Energy bounds for the spin-½ XX chain with bonds from the substitution A → ABB, B → AA

An infinite chain has spins Sₙ of length ½ (ħ = 1). A bond of type A adds 0.25 (SˣₙSˣₙ₊₁ + SʸₙSʸₙ₊₁) to H, and one of type B adds SˣₙSˣₙ₊₁ + SʸₙSʸₙ₊₁. The letters are those of the infinite word that A → ABB, B → AA generates. Bound the ground-state energy per site, e.

Bounds are rounded outwards (lower ones down, upper ones up). Gaps come from the printed bounds.

The word begins ABBAAAAABBABBABBABBABBAA. The letter counts transform by [[1, 2], [2, 0]], with leading eigenvalue (1 + √17)/2, so A and B have frequencies (−3 + √17)/2 and (5 − √17)/2. Counting longer words in the substituted ones gives theirs likewise. Share each term equally among the windows of three spins that hold it. H is the sum of the windows' operators, so e is at least the mean of their lowest levels.

bonds | frequency | operator | lowest level
AA | (−11 + 3√17)/4 | 0.125 (Sˣ₁Sˣ₂ + Sʸ₁Sʸ₂) + 0.125 (Sˣ₂Sˣ₃ + Sʸ₂Sʸ₃) | −√2/16 ≈ −0.0884
AB | (5 − √17)/4 | 0.125 (Sˣ₁Sˣ₂ + Sʸ₁Sʸ₂) + 0.5 (Sˣ₂Sˣ₃ + Sʸ₂Sʸ₃) | −√17/16 ≈ −0.2577
BA | (5 − √17)/4 | 0.5 (Sˣ₁Sˣ₂ + Sʸ₁Sʸ₂) + 0.125 (Sˣ₂Sˣ₃ + Sʸ₂Sʸ₃) | −√17/16 ≈ −0.2577
BB | (5 − √17)/4 | 0.5 (Sˣ₁Sˣ₂ + Sʸ₁Sʸ₂) + 0.5 (Sˣ₂Sˣ₃ + Sʸ₂Sʸ₃) | −√2/4 ≈ −0.3536

So e ≥ −0.2208.

On four spins equal shares give −0.2222. Shares may depend on the word, if they still add up along the chain. These optimized and rounded ones do better:

bonds | frequency | operator | lowest level
AAA | (−33 + 9√17)/16 | 0.1 (Sˣ₁Sˣ₂ + Sʸ₁Sʸ₂) + 0.1 (Sˣ₂Sˣ₃ + Sʸ₂Sʸ₃) + 0.05 (Sˣ₃Sˣ₄ + Sʸ₃Sʸ₄) | −√13/40 ≈ −0.0901
AAB | (−11 + 3√17)/16 | 0.1 (Sˣ₁Sˣ₂ + Sʸ₁Sʸ₂) + 0.2 (Sˣ₂Sˣ₃ + Sʸ₂Sʸ₃) + 0.1 (Sˣ₃Sˣ₄ + Sʸ₃Sʸ₄) | −√2/10 ≈ −0.1414
ABB | (5 − √17)/4 | 0.5 (Sˣ₂Sˣ₃ + Sʸ₂Sʸ₃) + 0.4 (Sˣ₃Sˣ₄ + Sʸ₃Sʸ₄) | −√41/20 ≈ −0.3202
BAA | (−11 + 3√17)/16 | 0.1 (Sˣ₁Sˣ₂ + Sʸ₁Sʸ₂) + 0.1 (Sˣ₂Sˣ₃ + Sʸ₂Sʸ₃) + 0.05 (Sˣ₃Sˣ₄ + Sʸ₃Sʸ₄) | −√13/40 ≈ −0.0901
BAB | (31 − 7√17)/16 | 0.1 (Sˣ₁Sˣ₂ + Sʸ₁Sʸ₂) + 0.2 (Sˣ₂Sˣ₃ + Sʸ₂Sʸ₃) + 0.1 (Sˣ₃Sˣ₄ + Sʸ₃Sʸ₄) | −√2/10 ≈ −0.1414
BBA | (5 − √17)/4 | 0.4 (Sˣ₁Sˣ₂ + Sʸ₁Sʸ₂) + 0.5 (Sˣ₂Sˣ₃ + Sʸ₂Sʸ₃) + 0.05 (Sˣ₃Sˣ₄ + Sʸ₃Sʸ₄) | −√181/40 ≈ −0.3363

So e ≥ −0.2058.

On five spins equal shares give −0.2088. These optimized and rounded ones do better:

bonds | frequency | operator | lowest level
AAAA | (−11 + 3√17)/8 | 0.04 (Sˣ₁Sˣ₂ + Sʸ₁Sʸ₂) + 0.08 (Sˣ₂Sˣ₃ + Sʸ₂Sʸ₃) + 0.1 (Sˣ₃Sˣ₄ + Sʸ₃Sʸ₄) + 0.03 (Sˣ₄Sˣ₅ + Sʸ₄Sʸ₅) | −0.0845
AAAB | (−11 + 3√17)/16 | 0.04 (Sˣ₁Sˣ₂ + Sʸ₁Sʸ₂) + 0.04 (Sˣ₂Sˣ₃ + Sʸ₂Sʸ₃) + 0.02 (Sˣ₃Sˣ₄ + Sʸ₃Sʸ₄) + 0.02 (Sˣ₄Sˣ₅ + Sʸ₄Sʸ₅) | −0.0411
AABB | (−11 + 3√17)/16 | 0.08 (Sˣ₁Sˣ₂ + Sʸ₁Sʸ₂) + 0.14 (Sˣ₂Sˣ₃ + Sʸ₂Sʸ₃) + 0.34 (Sˣ₃Sˣ₄ + Sʸ₃Sʸ₄) + 0.26 (Sˣ₄Sˣ₅ + Sʸ₄Sʸ₅) | −0.2780
ABBA | (5 − √17)/4 | 0.06 (Sˣ₁Sˣ₂ + Sʸ₁Sʸ₂) + 0.38 (Sˣ₂Sˣ₃ + Sʸ₂Sʸ₃) + 0.38 (Sˣ₃Sˣ₄ + Sʸ₃Sʸ₄) + 0.05 (Sˣ₄Sˣ₅ + Sʸ₄Sʸ₅) | −0.2977
BAAA | (−11 + 3√17)/16 | 0.02 (Sˣ₁Sˣ₂ + Sʸ₁Sʸ₂) + 0.04 (Sˣ₃Sˣ₄ + Sʸ₃Sʸ₄) + 0.03 (Sˣ₄Sˣ₅ + Sʸ₄Sʸ₅) | −0.035
BABB | (31 − 7√17)/16 | 0.04 (Sˣ₁Sˣ₂ + Sʸ₁Sʸ₂) + 0.06 (Sˣ₂Sˣ₃ + Sʸ₂Sʸ₃) + 0.32 (Sˣ₃Sˣ₄ + Sʸ₃Sʸ₄) + 0.26 (Sˣ₄Sˣ₅ + Sʸ₄Sʸ₅) | −0.2348
BBAA | (−11 + 3√17)/16 | 0.26 (Sˣ₁Sˣ₂ + Sʸ₁Sʸ₂) + 0.34 (Sˣ₂Sˣ₃ + Sʸ₂Sʸ₃) + 0.16 (Sˣ₃Sˣ₄ + Sʸ₃Sʸ₄) + 0.09 (Sˣ₄Sˣ₅ + Sʸ₄Sʸ₅) | −0.2874
BBAB | (31 − 7√17)/16 | 0.26 (Sˣ₁Sˣ₂ + Sʸ₁Sʸ₂) + 0.32 (Sˣ₂Sˣ₃ + Sʸ₂Sʸ₃) + 0.08 (Sˣ₃Sˣ₄ + Sʸ₃Sʸ₄) + 0.04 (Sˣ₄Sˣ₅ + Sʸ₄Sʸ₅) | −0.2404

So e ≥ −0.1982.

From above, cut the chain into blocks in symmetrized ground states, so that cut bonds average to zero. For example, open blocks have ground energies −0.125 for A, −0.500 for B, −0.280 for AAA, −0.637 for AAB, −0.800 for ABB and −1.008 for BAB. Optimized cuts give e ≤ −0.144 for blocks of up to 2 spins, −0.180 for 4, −0.186 for 6, −0.187 for 8, −0.1887 for 10, −0.1892 for 12 and −0.1897 for 14. With up to six, the main blocks are BBABB (40% of the spins), BBAAA (18%) and AAA (12%). After 7 substitutions A and B become blocks of 803 and 622 spins that tile the chain with the frequencies of A and B. On them, matrix-product states of bond dimension 16 have energies of at most −156.69 and −116.21, so the mean energy over the mean length gives e ≤ −0.1920.

In the optimized lower bounds below, each window may pass to the next any operator on their common spins, which can beat the shares printed above. A gap is the distance to −0.1920, as a fraction of |e| ≈ 0.1920.

spins | words | equal shares | gap | optimized | gap | time
3 | 4 | −0.2208 | 15% | −0.2208 | 15% | 0.1 s
4 | 6 | −0.2222 | 16% | −0.205 | 6.8% | 0.3 s
5 | 8 | −0.2088 | 8.8% | −0.1976 | 2.9% | 0.9 s
6 | 10 | −0.210 | 9.4% | −0.1975 | 2.9% | 2 s

Hence −0.1975 ≤ e ≤ −0.1920. The lower bound comes from the optimized windows of six spins in this table, by a separate certificate that is not printed.